Raising a lower bound a few operators at a time: the out-of-plane π and unpaired electrons of the radical cation of nitrous acid with its N–O1–H angle at 140°

HNO₂⁺, the radical cation of nitrous acid (SMILES ON=O, with its heavy atoms numbered from the left), with its N–O1–H angle set to 140°. Bond lengths in Å: O1–N 1.24; N–O3 1.14. We keep 5 electrons in 4 localized ROHF/cc-pVDZ orbitals of the doublet, and freeze the other 18. Filled in the mean field: 1 = π(N–O3), 2 = p(O1). Half filled: 3 = σ*(O1–N–O3). Empty: 4 = π*(N–O3).

Let a_p and b_p remove an up and a down electron from orbital p, and E_pq = a_p†a_q + b_p†b_q. Then H = Σ h_pq E_pq + ½ Σ (pq|rs) (E_pq E_rs − δ_qr E_ps) is defined by these rounded integrals, with h_pq = h_qp and (pq|rs) = (qp|rs) = (rs|pq). Any others are set to zero. That can drop small repulsion integrals, apart from their mean field, which we add to h. With that and the rounding, this H is only a model of the active space. Energies are in millihartree.
h11 = −2725, h22 = −2638, h33 = −2565, h44 = −2392, h12 = −109, h14 = −92, h24 = −48
(11|11) = 635, (11|22) = 308, (11|33) = 500, (11|44) = 563, (22|22) = 709, (22|33) = 387, (22|44) = 411, (33|33) = 567, (33|44) = 525, (44|44) = 589
(12|12) = 17, (13|13) = 18, (14|14) = 169, (23|23) = 8, (24|24) = 80, (34|34) = 30
(11|12) = −12, (11|14) = −68, (11|24) = 88, (22|12) = 9, (22|14) = 72, (22|24) = −124, (33|12) = 12, (33|14) = 28, (33|24) = 47, (44|12) = 16, (44|14) = 36, (44|24) = 63
(12|14) = 49, (12|24) = 9, (13|23) = 2, (13|34) = 7, (14|24) = −3, (23|34) = 6

E₀ is the lowest energy of this finite-basis H for N↑ = 3 up and N↓ = 2 down electrons. Write u_p = a_p†a_p and d_p = b_p†b_p for the occupations. ⟨H⟩ is linear in the moments, the expectation values of normal-ordered products, which make up the reduced density matrices (RDMs). As H is real, we can take the state to be real, so that a product and its adjoint have the same moment. Minimizing ⟨H⟩ over all values of the moments that meet a chosen set of necessary conditions is a semidefinite program, and gives a lower bound (the variational 2-RDM method, or bootstrap).

The N-representability conditions that we impose are:
- Sum rules: ⟨(N↑ − 3)X⟩ = ⟨(N↓ − 2)X⟩ = 0, where X is 1, a_p†a_q or b_p†b_q.
- Box bounds: a product of occupations has a moment between 0 and 1, and any other moment is within ±0.5.
- ⟨A†A⟩ ≥ 0 for each single operator A that is a product of one or two creators or annihilators.
- The square O†O has ⟨O†O⟩ ≥ 0 for every real combination O of the operators in a chosen basis, so that their moment matrix ⟨A†B⟩ is positive semidefinite. It has a block for each way of changing N↑ and N↓: a†a (with b†b and 1), a†b, b†a, aa, ba, bb, a†a†, a†b†, b†b†, a, b, a† and b†. Complete blocks give the P (pair), Q (hole pair) and G (particle–hole) conditions.

This H is small enough to diagonalize, so we do that first. To make a trial state, we take the main kets of the exact lowest state, and optimize and round their amplitudes. This trial state, which we don't normalize, gives an upper bound. In its kets, pq creates the singlet pair a_p†b_q† + a_q†b_p†, pp creates a_p†b_p†, and a lone p creates a_p†.
ψ = 50|11 22 3⟩ − 9|22 44 3⟩ − 3|11 44 3⟩ + 2|14 22 3⟩ − |12 44 3⟩ + |22 34 1⟩
Its energy is U ≈ −9036.672, and its correlation energy, counted from its first ket, is 36. The orbitals hold 1.93, 1.99, 1.00 and 0.07 electrons, each rounded separately. By the gap we mean U minus the lower bound, and by a gain or loss a rise or fall of the lower bound. We also solve with complete blocks beforehand, and use that bound and E₀ to judge our progress and decide when to stop.

We start with the operators that come nearest to annihilating ψ, those whose ⟨A†A⟩ in ψ is under 0.1 times its average over all states with this number and spin:
Block a†a: a2†a1, a2†a3, a2†a4, a3†a1, a3†a2, a3†a4, u4, b1†b2, b1†b3, b1†b4, b2†b1, b2†b3, b2†b4, d3, b4†b3, d4
Block a†b: all but a1†b2, a1†b4, a4†b1 and a4†b2
Block b†a: all but b3†a1, b3†a2, b3†a3, b4†a1, b4†a2 and b4†a3
Block aa: a4a1, a4a2, a4a3
Block ba: all but b1a1, b2a1, b1a2, b2a2, b1a3 and b2a3
Block bb: all but b2b1 and b4b2
Block a†b†: all but a1†b1†, a1†b3†, a4†b3† and a4†b4†
Block b†b†: all but b1†b3† and b3†b4†
Block a: a4
Block b: b3, b4
Block a†: a2†, a3†
Block b†: b1†, b2†
The bound is then −9284.0.

At each step we look for single operators or small groups that would rule out the current minimizer, and shortlist them, mainly by cheap estimates that use ψ. We try each candidate by solving again, and keep the one that raises the bound most per operator. Those that we show or work through are picked afterwards: the winner, and a sample that favours large gains and violations. Choices are made before rounding, and ties or very near ties are broken arbitrarily. Gains, losses and computed bounds follow from the rounded gaps, so a very small gain or loss shows as zero. Moments, matrix entries, weights and other diagnostics are each rounded from unrounded values, so they can disagree in the last digits, or show as zero when small. Numbers are computed in floating point unless they are called proved. Proved bounds are rounded outwards, and the windows between them come from the printed numbers, as do percentages. By the minimizer we mean the optimal moments, taken near their analytic centre if they aren't unique.

The dual solution is a certificate: it writes ⟨H⟩ as the bound plus nonnegative terms, such as weighted squares. A term's slack is its value in ψ, so the slacks add up to the gap and show where the bound, or ψ, falls short. In a tight certificate, an operator's square can therefore have a large weight only if the operator nearly annihilates ψ. A certificate's split into squares isn't unique, so squares that we quote in different places can come from different splits.

Step 1. The gap is 247.3. We try 50 candidates, and show 13.
Terms with most slack, taking at most one from each block: 338(0.5 + ⟨a1†b1†b4a4⟩) has 110; 160(0.5 + ⟨a2†b2†b4a4⟩) has 71.
(a) The minimizer has ⟨b2†b4⟩ = −0.5 (0.00 in ψ; coefficient −96 in ⟨H⟩, counting every term with this moment) and ⟨a1†b2†b4a4⟩ = 0.5 (0.02 in ψ; coefficient −6 in ⟨H⟩). For A = a1†b2†, B = a1†b4† and C = a4†b4†,
⟨A†A⟩ = 1 − ⟨u1⟩ − ⟨d2⟩ + ⟨u1d2⟩ = 0
⟨A†B⟩ = −⟨b2†b4⟩ + ⟨u1b2†b4⟩ = 0, ⟨B†B⟩ = 1 − ⟨u1⟩ − ⟨d4⟩ + ⟨u1d4⟩ = 0
⟨A†C⟩ = ⟨a1†b2†b4a4⟩ = 0.5, ⟨B†C⟩ = −⟨a1†a4⟩ + ⟨d4a1†a4⟩ = −0.5, ⟨C†C⟩ = 1 − ⟨u4⟩ − ⟨d4⟩ + ⟨u4d4⟩ = 1
So O = A − B − 0.7C has ⟨O†O⟩ = −0.91, against 0.39 in ψ.
Adding a4†b4† would constrain ⟨a2†b2†b4a4⟩, ⟨a1†b2†b4a4⟩, ⟨a2†b1†b4a4⟩, ⟨a1†a4⟩ and 3 more, whose box-bound terms have slack 71 + 3 + 3 + 1 + 1 = 79. It gains 89.9.
(b) The minimizer has ⟨u3b1†b4⟩ = −0.5 (0.01 in ψ; coefficient 56 in ⟨H⟩), ⟨u3d1⟩ = 1 and ⟨u3d4⟩ = 0. For O = b4a3 + 0.4 b1a3,
⟨O†O⟩ = ⟨u3d4⟩ + 0.16⟨u3d1⟩ + 0.8⟨u3b1†b4⟩ = 0.00 + 0.16 − 0.40 = −0.24, against 0.20 in ψ.
Adding b1a3 would constrain ⟨a3†b1†b3a4⟩ and ⟨u3b1†b4⟩, whose box-bound terms have slack 7 + 1 = 8. It gains 9.7.
(c) The minimizer has ⟨u2b2†b4⟩ = −0.5 (0.00 in ψ; coefficient −248 in ⟨H⟩), ⟨d2a2†a4⟩ = 0.5 (0.00 in ψ; coefficient −248 in ⟨H⟩), ⟨a2†b2†b4a4⟩ = −0.5 (−0.06 in ψ; coefficient 160 in ⟨H⟩), ⟨d2⟩ = 1, ⟨d4⟩ = 0, ⟨u2d2⟩ = 1, ⟨u2d4⟩ = 0, ⟨u4d2⟩ = 0 and ⟨b2†b4⟩ = −0.5. For O = a2†b2 − a2†b4 + 0.7 a4†b2,
⟨O†O⟩ = [⟨d2⟩ − ⟨u2d2⟩] + [⟨d4⟩ − ⟨u2d4⟩] + 0.49[⟨d2⟩ − ⟨u4d2⟩] − 2[⟨b2†b4⟩ − ⟨u2b2†b4⟩] − 1.4⟨d2a2†a4⟩ + 1.4⟨a2†b2†b4a4⟩ = 0.00 + 0.00 + 0.49 + 0.00 − 0.70 − 0.70 = −0.91, against 0.39 in ψ.
Adding a4†b2 would constrain ⟨a2†b2†b4a4⟩, ⟨a3†b2†b3a4⟩, ⟨d2a2†a4⟩ and ⟨b2†b4⟩, whose box-bound terms have slack 71 + 6 + 1 + 0 = 78. It gains 77.1.
Gains from other candidates: u1 and b4†b1 → 11.8; u2 → 8.9; a4†a1 → 79.6; a4†a2 → 63.3; b4†b2 → 55.7; a4†b1 → 20.5; b4†a2 → 64.1; b2b1 → 2.0; b2 → 1.9; a1† and a4† → 7.9.
We keep a4†b4†, which puts a pair into π*(N–O3). To see why a2†b2† and a4†b4† go together, note that a2†b2†|11 44 3⟩ = a4†b4†|11 22 3⟩. These kets have amplitudes −3 and 50 in ψ, so they cancel in a2†b2† + 0.06 a4†b4†. Its square averages to 0 in ψ, against 0.0035 for a2†b2† alone. The new certificate has a4†b4† in the square of a2†b2† + 0.11 a4†b4† + 0.05 a1†b4† + 0.05 a2†b4† + …, with weight 704, and its cross terms with a4†b4† supply all of the coefficient 160 of ⟨a2†b2†b4a4⟩ in ⟨H⟩.

In tables, O combines the new operators, and perhaps some already in the basis, so that its square has a negative average at the minimizer.

Step 2. The gap is 157.4. We try 43 candidates, and show 8.
The off-diagonal moments that lower the minimizer's energy most, relative to ψ, are ⟨a1†b1†b4a4⟩ = −0.5 (−0.17 in ψ; coefficient 338 in ⟨H⟩), ⟨u2b2†b4⟩ = 0.09 (0.00 in ψ; coefficient −248 in ⟨H⟩), ⟨u2b1†b4⟩ = −0.09 (0.01 in ψ; coefficient 144 in ⟨H⟩) and ⟨d2b1†b4⟩ = −0.10 (0.01 in ψ; coefficient 126 in ⟨H⟩).
The minimizer has ⟨a1†b3†b2a3⟩ = −0.5 (0.00 in ψ; coefficient 4 in ⟨H⟩), ⟨u1⟩ = 1.00, ⟨u3⟩ = 0.99, ⟨d2⟩ = 0.98, ⟨d3⟩ = 0.03, ⟨u1d3⟩ = 0.03 and ⟨u3d2⟩ = 0.97. For O = a1†b3† + a3†b2†,
⟨O†O⟩ = [1 − ⟨u1⟩ − ⟨d3⟩ + ⟨u1d3⟩] + [1 − ⟨u3⟩ − ⟨d2⟩ + ⟨u3d2⟩] + 2⟨a1†b3†b2a3⟩ = 0.00 + 0.00 − 1.00 = −1.00, against 0.03 in ψ.
Adding a1†b3† would constrain ⟨a1†b3†b2a3⟩, whose box-bound term has slack 2. It gains 2.7. The new minimizer satisfies this square mainly by moving ⟨a1†b3†b2a3⟩ from −0.5 to 0.00.
Other candidates:
add | O | ⟨O†O⟩ | in ψ | gain
a4†a1 | b1†b4 + 0.4 a4†a1 | −0.23 | 0.047 | 64.7
a1†b2 | a1†b2 − a3†b3 | −1.0 | 0.03 | 3.0
a4†b2 | a3†b3 − 0.4 a4†b2 | −0.24 | 0.15 | 5.8
b4†a1 | b1†a4 − 0.4 b4†a1 | −0.23 | 0.047 | 60.9
b1a1 | b4a4 + 0.4 b1a1 | −0.23 | 0.051 | 80.3
b2b1, b4b2 | b4b2 − 0.1 b2b1 | −0.0094 | 0.044 | 0.6
a1†b1† | a1†b1† + 0.4 a4†b4† | −0.24 | 0.047 | 134.0
We keep a1†b1†, which puts a pair into π(N–O3). Note that a1†b1†|22 44 3⟩ = a4†b4†|11 22 3⟩. These kets have amplitudes −9 and 50 in ψ, so they cancel in a1†b1† + 0.18 a4†b4†. Its square averages to 0 in ψ, against 0.031 for a1†b1† alone. The new certificate has a1†b1† in the square of a1†b1† + 0.21 a4†b4† − 0.11 a4†b1† + 0.07 a2†b1† + …, with weight 801, and its cross terms with a1†b1† supply all of the coefficient 338 of ⟨a1†b1†b4a4⟩ in ⟨H⟩.

Step 3. The gap is 23.36. We try 40 candidates, and show 10.
Slack in each block or other part of the certificate, leaving out any that rounds to zero: box bounds 14.8, single operators 0.1, a†a 0.5, a†b 1.3, ba 4.5, a†b† 2.2.
(a) The minimizer has ⟨u4d4⟩ = 0.004 (0.035 in ψ), ⟨a1†b1†b4a4⟩ = −0.21 (−0.17 in ψ; coefficient 338 in ⟨H⟩) and ⟨u1d1⟩ = 0.94. For O = b4a4 + 0.2 b1a1,
⟨O†O⟩ = ⟨u4d4⟩ + 0.04⟨u1d1⟩ + 0.4⟨a1†b1†b4a4⟩ = 0.004 + 0.038 − 0.084 = −0.042, against 0.0048 in ψ.
Adding b1a1 gains 4.93.
(b) The minimizer has ⟨a1†b3†b2a3⟩ = −0.5 (0.00 in ψ; coefficient 4 in ⟨H⟩) and ⟨a3†b2†b3a4⟩ = −0.5 (0.00 in ψ; coefficient 12 in ⟨H⟩). For A = b2†a1, B = b2†a4 and C = b3†a3,
⟨A†A⟩ = ⟨u1⟩ − ⟨u1d2⟩ = 0.01
⟨A†B⟩ = ⟨a1†a4⟩ − ⟨d2a1†a4⟩ = 0.00, ⟨B†B⟩ = ⟨u4⟩ − ⟨u4d2⟩ = 0.01
⟨A†C⟩ = −⟨a1†b3†b2a3⟩ = 0.5, ⟨B†C⟩ = −⟨a3†b2†b3a4⟩ = 0.5, ⟨C†C⟩ = ⟨u3⟩ − ⟨u3d3⟩ = 0.93
So O = A + B − 0.8C has ⟨O†O⟩ = −1.0, against 0.65 in ψ.
Adding b3†a3 would constrain ⟨a3†b1†b3a4⟩, ⟨a3†b2†b3a4⟩ and ⟨a1†b3†b2a3⟩, whose box-bound terms have slack 6.7 + 6.0 + 2.0 = 14.7. It gains 13.60.
(c) The minimizer has ⟨a3†b2†b3a4⟩ = −0.5 (0.00 in ψ; coefficient 12 in ⟨H⟩), ⟨u3⟩ = 0.99, ⟨d3⟩ = 0.06, ⟨u3u4⟩ = 0.06 and ⟨d2d3⟩ = 0.05. For O = b2†b3 + 0.4 a4†a3,
⟨O†O⟩ = [⟨d3⟩ − ⟨d2d3⟩] + 0.16[⟨u3⟩ − ⟨u3u4⟩] + 0.8⟨a3†b2†b3a4⟩ = 0.01 + 0.15 − 0.40 = −0.24, against 0.15 in ψ.
Adding a4†a3 would constrain ⟨a3†b1†b3a4⟩ and ⟨a3†b2†b3a4⟩, whose box-bound terms have slack 6.7 + 6.0 = 12.7. It gains 10.17.
Gains from other candidates: a1†a3 → 1.97; a4†a1 → 4.88; a1†b2 → 2.15; b1a3 → 4.96; b2a3 → 5.67; a1†b3† → 2.05; a4†b3† → 12.67.
We keep b3†a3, which flips the spin in σ*(O1–N–O3). The new certificate has b3†a3 in the square of b1†a1 + 0.65 b1†a4 + 0.56 b2†a4 − 0.09 b3†a3 + …, with weight 114, and its cross terms with b3†a3 supply all of the coefficient 12 of ⟨a3†b2†b3a4⟩ in ⟨H⟩.

Step 4. The gap is 9.76. We try 37 candidates.
Slack by part: single operators 0.1, a†a 1.4, a†b 1.3, b†a 1.7, ba 3.4, bb 0.1, a†b† 1.8.
Terms with most slack: the square of b4a4 + 0.76 b1a4 − 0.2 b4a2 − 0.16 b2a4 + … with weight 115 has 3.2; the square of a1†b1† + 0.66 a2†b2† + 0.28 a4†b4† − 0.06 a4†b2† + … with weight 539 has 1.8.
As a check, we then solve for each operator not yet in block a†a, with these gains: the constant → 0.17; u1 → 0.25; a1†a2 → 0.26; a1†a3 → 0.00; a1†a4 → 0.13; u2 → 0.14; u3 → 0.13; a4†a1 → 4.92; a4†a2 → 0.18; a4†a3 → 0.00; d1 → 0.17; d2 → 0.17; b3†b1 → 0.33; b3†b2 → 0.00; b3†b4 → 0.05; b4†b1 → 0.10; b4†b2 → 0.26.
And for each not yet in block a†b: a1†b2 → 0.07; a1†b4 → 1.00; a4†b1 → 2.27; a4†b2 → 0.59.
And for each not yet in block b†a: b3†a1 → 0.00; b3†a2 → 0.00; b4†a1 → 0.87; b4†a2 → 0.04; b4†a3 → 0.00.
And for each not yet in block ba: b1a1 → 5.07; b2a1 → 0.05; b1a2 → 0.16; b2a2 → 0.71; b1a3 → 0.00; b2a3 → 0.00.
And for each not yet in block bb: b2b1 → 0.01; b4b2 → 0.00.
And for each not yet in block a†b†: a1†b3† → 0.06; a4†b3† → 0.98.
And for each not yet in block b†b†: b1†b3† → 0.00; b3†b4† → 0.01.
The best of these is also the best of our candidates. We keep b1a1, which takes a pair from π(N–O3). Note that b4a4|22 44 3⟩ = b1a1|11 22 3⟩. These kets have amplitudes −9 and 50 in ψ, so they cancel in b4a4 + 0.18 b1a1. Its square averages to 0.0043 in ψ, against 0.035 for b4a4 alone. The new certificate has b1a1 in the square of b4a4 − 0.21 b1a4 + 0.21 b1a1 + 0.03 b4a1 + …, with weight 291, and its cross terms with b1a1 supply 120 of the coefficient 338 of ⟨a1†b1†b4a4⟩ in ⟨H⟩.

If a square averages to −v at the minimizer, forcing it up to zero should raise the bound by about kv²/2, where k is its stiffness. A new operator often gains more than that, since it allows other squares too. One extra solve gives the stiffness of every square: 1/k = gᵀ(∇²Φ)⁻¹g, where g is the gradient of that average with respect to the independent moments, and Φ = −μ Σ log det is the interior-point solver's barrier, summed over the blocks and scalar inequalities, at the central path's point with μ = gap/200. These estimates can be a poor guide, so we leave them out at steps where box bounds account for much of the gap, and out of a step's table, or its set of worked examples, if that has an estimate far above the gap.

Step 5. The gap is 4.69. We try 35 candidates, and show 10.
Slack by part: a†a 0.53, a†b 0.55, b†a 1.35, ba 1.57, a†b† 0.69.
Terms with most slack: the square of b4a4 + 0.2 b1a1 − 0.2 b1a4 + 0.04 b4a1 + … with weight 294 has 1.4; the square of b1†a1 + 0.99 b1†a4 − 0.88 b4†a4 + 0.85 b2†a4 + … with weight 65 has 1.3.
(a) The minimizer has ⟨a3†b1†b3a4⟩ = −0.108 (−0.02 in ψ; coefficient 14 in ⟨H⟩), ⟨u3d3⟩ = 0.013 (0.000 in ψ), ⟨d1⟩ = 0.96, ⟨d3⟩ = 0.013 and ⟨u4d1⟩ = 0.01. For O = a3†b3 − 0.1 a4†b1,
⟨O†O⟩ = [⟨d3⟩ − ⟨u3d3⟩] + 0.01[⟨d1⟩ − ⟨u4d1⟩] + 0.2⟨a3†b1†b3a4⟩ = 0.0000 + 0.0095 − 0.0216 = −0.0121, against 0.0062 in ψ.
Adding a4†b1 would give the enlarged matrix the lowest eigenvalue −0.020, whose eigenvector's square has stiffness 2200, which suggests a gain of 0.44. It gains 2.47.
(b) The minimizer has ⟨a2†b2†b4a4⟩ = −0.084 (−0.058 in ψ; coefficient 160 in ⟨H⟩), ⟨a1†b1†b4a4⟩ = −0.181 (−0.173 in ψ; coefficient 338 in ⟨H⟩), ⟨u1d1⟩ = 0.96, ⟨u2d2⟩ = 0.99, ⟨u4d4⟩ = 0.0343 and ⟨a1†b1†b2a2⟩ = 0.02. For O = b4a4 + 0.2 b1a1 + 0.1 b2a2,
⟨O†O⟩ = ⟨u4d4⟩ + 0.04⟨u1d1⟩ + 0.01⟨u2d2⟩ + 0.4⟨a1†b1†b4a4⟩ + 0.2⟨a2†b2†b4a4⟩ + 0.04⟨a1†b1†b2a2⟩ = 0.0343 + 0.0384 + 0.0099 − 0.0724 − 0.0168 + 0.0008 = −0.0058, against 0.0036 in ψ.
Adding b2a2 would give eigenvalue −0.0066 and stiffness 78000, so we expect 1.7. It gains 1.92.
(c) The minimizer has ⟨u3a1†a4⟩ = 0.08 (0.04 in ψ; coefficient 42 in ⟨H⟩) and ⟨u1u4⟩ = 0.012 (0.004 in ψ). For A = a1†a4, B = b4†b1 and C = u3,
⟨A†A⟩ = ⟨u4⟩ − ⟨u1u4⟩ = 0.0353
⟨A†B⟩ = ⟨a1†b1†b4a4⟩ = −0.181, ⟨B†B⟩ = ⟨d1⟩ − ⟨d1d4⟩ = 0.96
⟨A†C⟩ = ⟨u3a1†a4⟩ = 0.083, ⟨B†C⟩ = ⟨u3b1†b4⟩ = 0.00, ⟨C†C⟩ = ⟨u3⟩ = 1.00
So O = A + 0.2B − 0.1C has ⟨O†O⟩ = −0.0053, against 0.0049 in ψ.
Adding a1†a4, u3 and b4†b1 would give eigenvalue −0.0068 and stiffness 31000, so we expect 0.72. They gain 1.12, and separately they gain 0.02, 0.00 and 0.02.
Gains from other candidates: a1†a2 → 0.26; a4†a2 → 0.04; a1†b2 → 0.54; a1†b4 → 1.79; b4†a1 → 0.57; a1†a3† and a3†a4† → 0.15; a4†b3† → 0.73.
We keep a4†b1, which moves an electron from π(N–O3) to π*(N–O3) and flips its spin. Note that a1†b1|14 22 3⟩ = −a4†b1|11 22 3⟩. These kets have amplitudes 2 and 50 in ψ, so they cancel in a1†b1 + 0.04 a4†b1. Its square averages to 0.00038 in ψ, against 0.0019 for a1†b1 alone. The new certificate has a4†b1 in the square of a1†b1 − 0.47 a4†b4 + 0.4 a2†b2 + 0.06 a4†b1 + …, with weight 349, and its cross terms with a4†b1 supply −43 of the coefficient −136 of ⟨d1a1†a4⟩ in ⟨H⟩.

Step 6. The gap is 2.215. We try 34 candidates, and show 9.
Terms with most slack: the square of b4a4 + 0.17 b1a1 + 0.12 b1a4 + 0.11 b4a1 + … with weight 187 has 0.8; the square of b2†a4 + 0.45 b1†a1 + 0.39 b1†a4 + 0.33 b2†a1 + … with weight 80 has 0.7.
(a) The minimizer has ⟨a3†b2†b3a4⟩ = −0.06 (0.00 in ψ; coefficient 12 in ⟨H⟩) and ⟨u3d3⟩ = 0.008 (0.000 in ψ). For A = a2†b4, B = a3†b3 and C = a4†b2,
⟨A†A⟩ = ⟨d4⟩ − ⟨u2d4⟩ = 0.001
⟨A†B⟩ = −⟨a2†b3†b4a3⟩ = −0.001, ⟨B†B⟩ = ⟨d3⟩ − ⟨u3d3⟩ = 0.001
⟨A†C⟩ = −⟨a2†b2†b4a4⟩ = 0.07, ⟨B†C⟩ = −⟨a3†b2†b3a4⟩ = 0.06, ⟨C†C⟩ = ⟨d2⟩ − ⟨u4d2⟩ = 0.96
So O = A + 0.9B − 0.1C has ⟨O†O⟩ = −0.015, against 0.0015 in ψ.
Adding a4†b2 would give eigenvalue −0.0093 and stiffness 10000, so we expect 0.43. It gains 0.542.
(b) The minimizer has ⟨a1†b1†b2a2⟩ = 0.0132 (0.0104 in ψ; coefficient 34 in ⟨H⟩). For A = b2†b1 and B = a1†a2,
⟨A†A⟩ = ⟨d1⟩ − ⟨d1d2⟩ = 0.0042
⟨A†B⟩ = ⟨a1†b1†b2a2⟩ = 0.0132, ⟨B†B⟩ = ⟨u2⟩ − ⟨u1u2⟩ = 0.0348
So O = A − 0.4B has ⟨O†O⟩ = −0.00079, against 0.00083 in ψ.
Adding a1†a2 would give eigenvalue −0.0021 and stiffness 15000, so we expect 0.033. It gains 0.049.
(c) The minimizer has ⟨a3†b2†b3a4⟩ = −0.06 (0.00 in ψ; coefficient 12 in ⟨H⟩) and ⟨u3d3⟩ = 0.008 (0.000 in ψ). For A = a3†b3, B = a1†b4 and C = a4†b2,
⟨A†A⟩ = ⟨d3⟩ − ⟨u3d3⟩ = 0.001
⟨A†B⟩ = −⟨a1†b3†b4a3⟩ = 0.013, ⟨B†B⟩ = ⟨d4⟩ − ⟨u1d4⟩ = 0.031
⟨A†C⟩ = −⟨a3†b2†b3a4⟩ = 0.065, ⟨B†C⟩ = −⟨a1†b2†b4a4⟩ = −0.03, ⟨C†C⟩ = ⟨d2⟩ − ⟨u4d2⟩ = 0.96
So O = A − 0.4B − 0.1C has ⟨O†O⟩ = −0.010, against 0.011 in ψ.
Adding a1†b4 and a4†b2 would give eigenvalue −0.015 and stiffness 5700, so we expect 0.64. They gain 1.780, and separately they gain 0.271 and 0.542.
Gains from other candidates: a4†a1 → 0.138; a1†b2 → 0.139; a1†b4 → 0.271; b4†a2 → 0.331; b2a2 → 0.867; a4†b3† → 0.568.
We keep a1†b4 and a4†b2. Note that a2†b4|11 44 3⟩ = −a4†b2|11 22 3⟩. These kets have amplitudes −3 and 50 in ψ, so they cancel in a2†b4 − 0.06 a4†b2. Its square averages to 0.00039 in ψ, against 0.0038 for a2†b4 alone. The new certificate has a4†b2 in the square of a2†b4 − 0.43 a1†b4 + 0.2 a3†b3 − 0.08 a4†b2 + …, with weight 346, and its cross terms with a4†b2 supply 52 of the coefficient 160 of ⟨a2†b2†b4a4⟩ in ⟨H⟩.

Step 7. The gap is 0.435. We try 28 candidates, and show 12.
Slack by part: a†a 0.119, a†b 0.234, b†a 0.068, a†b† 0.014.
(a) The minimizer has ⟨u3a1†a4⟩ = 0.0377 (0.0350 in ψ; coefficient 42 in ⟨H⟩) and ⟨u4⟩ = 0.0397 (0.0373 in ψ). For A = a1†a3† and B = a3†a4†,
⟨A†A⟩ = 1 − ⟨u1⟩ − ⟨u3⟩ + ⟨u1u3⟩ = 0
⟨A†B⟩ = ⟨a1†a4⟩ − ⟨u3a1†a4⟩ = −0.0017, ⟨B†B⟩ = 1 − ⟨u3⟩ − ⟨u4⟩ + ⟨u3u4⟩ = 0
So O = A + B has ⟨O†O⟩ = −0.0034, against 0 in ψ.
Adding a1†a3† and a3†a4† would give eigenvalue −0.0017 and stiffness 170000, so we expect 0.25. They gain 0.128.
(b) The minimizer has ⟨u3a1†a4⟩ = 0.0377 (0.0350 in ψ; coefficient 42 in ⟨H⟩). For A = a3†a4, B = a3†a1 and C = b3†b2,
⟨A†A⟩ = ⟨u4⟩ − ⟨u3u4⟩ = 0.00180
⟨A†B⟩ = ⟨a1†a4⟩ − ⟨u3a1†a4⟩ = −0.00175, ⟨B†B⟩ = ⟨u1⟩ − ⟨u1u3⟩ = 0.0018
⟨A†C⟩ = ⟨a3†b2†b3a4⟩ = −0.023, ⟨B†C⟩ = ⟨a1†b3†b2a3⟩ = −0.007, ⟨C†C⟩ = ⟨d2⟩ − ⟨d2d3⟩ = 1.00
So O = A + 0.9B + 0.03C has ⟨O†O⟩ = −0.00075, against 0.0016 in ψ.
Adding b3†b2 would give eigenvalue −0.00049 and stiffness 67000, so we expect 0.008. It gains 0.012.
(c) The minimizer has ⟨a1†b3†b2a3⟩ = −0.007 (0.000 in ψ; coefficient 4 in ⟨H⟩) and ⟨a1†b3†b4a3⟩ = −0.0057 (−0.0035 in ψ; coefficient 14 in ⟨H⟩). For A = b4†b3, B = b2†b3 and C = a1†a3,
⟨A†A⟩ = ⟨d3⟩ − ⟨d3d4⟩ = 0.0008
⟨A†B⟩ = −⟨d3b2†b4⟩ = −0.0001, ⟨B†B⟩ = ⟨d3⟩ − ⟨d2d3⟩ = 0.0018
⟨A†C⟩ = ⟨a1†b3†b4a3⟩ = −0.0057, ⟨B†C⟩ = ⟨a1†b3†b2a3⟩ = −0.0068, ⟨C†C⟩ = ⟨u3⟩ − ⟨u1u3⟩ = 0.034
So O = A + 0.8B + 0.3C has ⟨O†O⟩ = −0.0018, against 0.0013 in ψ.
Adding a1†a3 would give eigenvalue −0.0017 and stiffness 3500, so we expect 0.005. It gains 0.028.
Gains from other candidates: a1†a4 → 0.023; b4†b2 → 0.090; a1†b2 → 0.012; b4†a1 → 0.137; b4†a2 → 0.047; a1†a2† and a2†a4† → 0.128; a1†a3†, a2†a3† and a3†a4† → 0.144; a1†b3† and a4†b3† → 0.212; a4†b3† → 0.180.
We keep a4†b3†, which puts a pair into σ*(O1–N–O3) and π*(N–O3). The new certificate has a4†b3† in the square of a3†b1† + 0.78 a3†b2† + 0.04 a4†b3† + …, with weight 153, and its cross terms with a4†b3† supply 10 of the coefficient 12 of ⟨a3†b2†b3a4⟩ in ⟨H⟩.

With 8 operators added, the bound is −9036.927 and the gap is 0.255. We stop here, because little is left to gain in this way.

To judge what completing one block would gain, we can add up kv²/2 over the negative eigenvectors that it would have at the last minimizer:
block | lowest eigenvalue | Σ kv²/2 | gain
a†a | −0.0063 | 0.32 | 0.141
a†b | −0.0079 | 0.027 | 0.032
b†a | −0.00031 | 0.040 | 0.027
aa | 0.0043 | 0 | 0.000
ba | −0.000033 | <0.001 | 0.000
bb | 0 | 0 | 0.000
a†a† | −0.0018 | 0.13 | 0.090
a†b† | −0.0069 | 0.021 | 0.032
b†b† | 0 | 0 | 0.000
Completing every block, which gives all of P, Q and G, would leave a gap of 0.114. Adding the T1 and T2 conditions as well, ⟨O†O + OO†⟩ ≥ 0 for every cubic O, would leave 0.114.

The sum-of-squares certificate for the conditions that we chose, rounded to rational numbers and verified in exact arithmetic, proves E₀ ≥ −9036.928. These are some of its main squares:
weight | operator | slack
798 | a2†b2† − 0.3 a2†b4† − 0.22 a4†b2† + 0.08 a1†b1† + … | 0.005
605 | a1†b1† − 0.42 a1†b4† + 0.16 a4†b4† + 0.12 a2†b1† + … | 0.001
357 | a1†b4 − 0.42 a1†b1 − 0.2 a4†b1 − 0.14 a2†b2 + … | 0.003
349 | a2†b4 − 0.16 a2†b2 − 0.09 a4†b4 − 0.06 a4†b2 + … | 0.011
220 | a1†b1 − 0.64 a4†b4 + 0.42 a2†b1 − 0.1 a3†b3 + … | 0.022
109 | b2†a1 − 0.42 b2†a2 + 0.3 b1†a2 − 0.25 b1†a1 + … | 0.047
Since a2†b2† puts an electron into the nearly full p(O1), it nearly annihilates ψ, and its square averages to only 0.0035 there.

With the trial state, we have proved −9036.928 ≤ E₀ ≤ −9036.672, a window of 0.256, or 0.71% of ψ's correlation energy. Our earlier diagonalization gave E₀ ≈ −9036.786, so the lower bound is off by 0.142 and the upper by 0.114.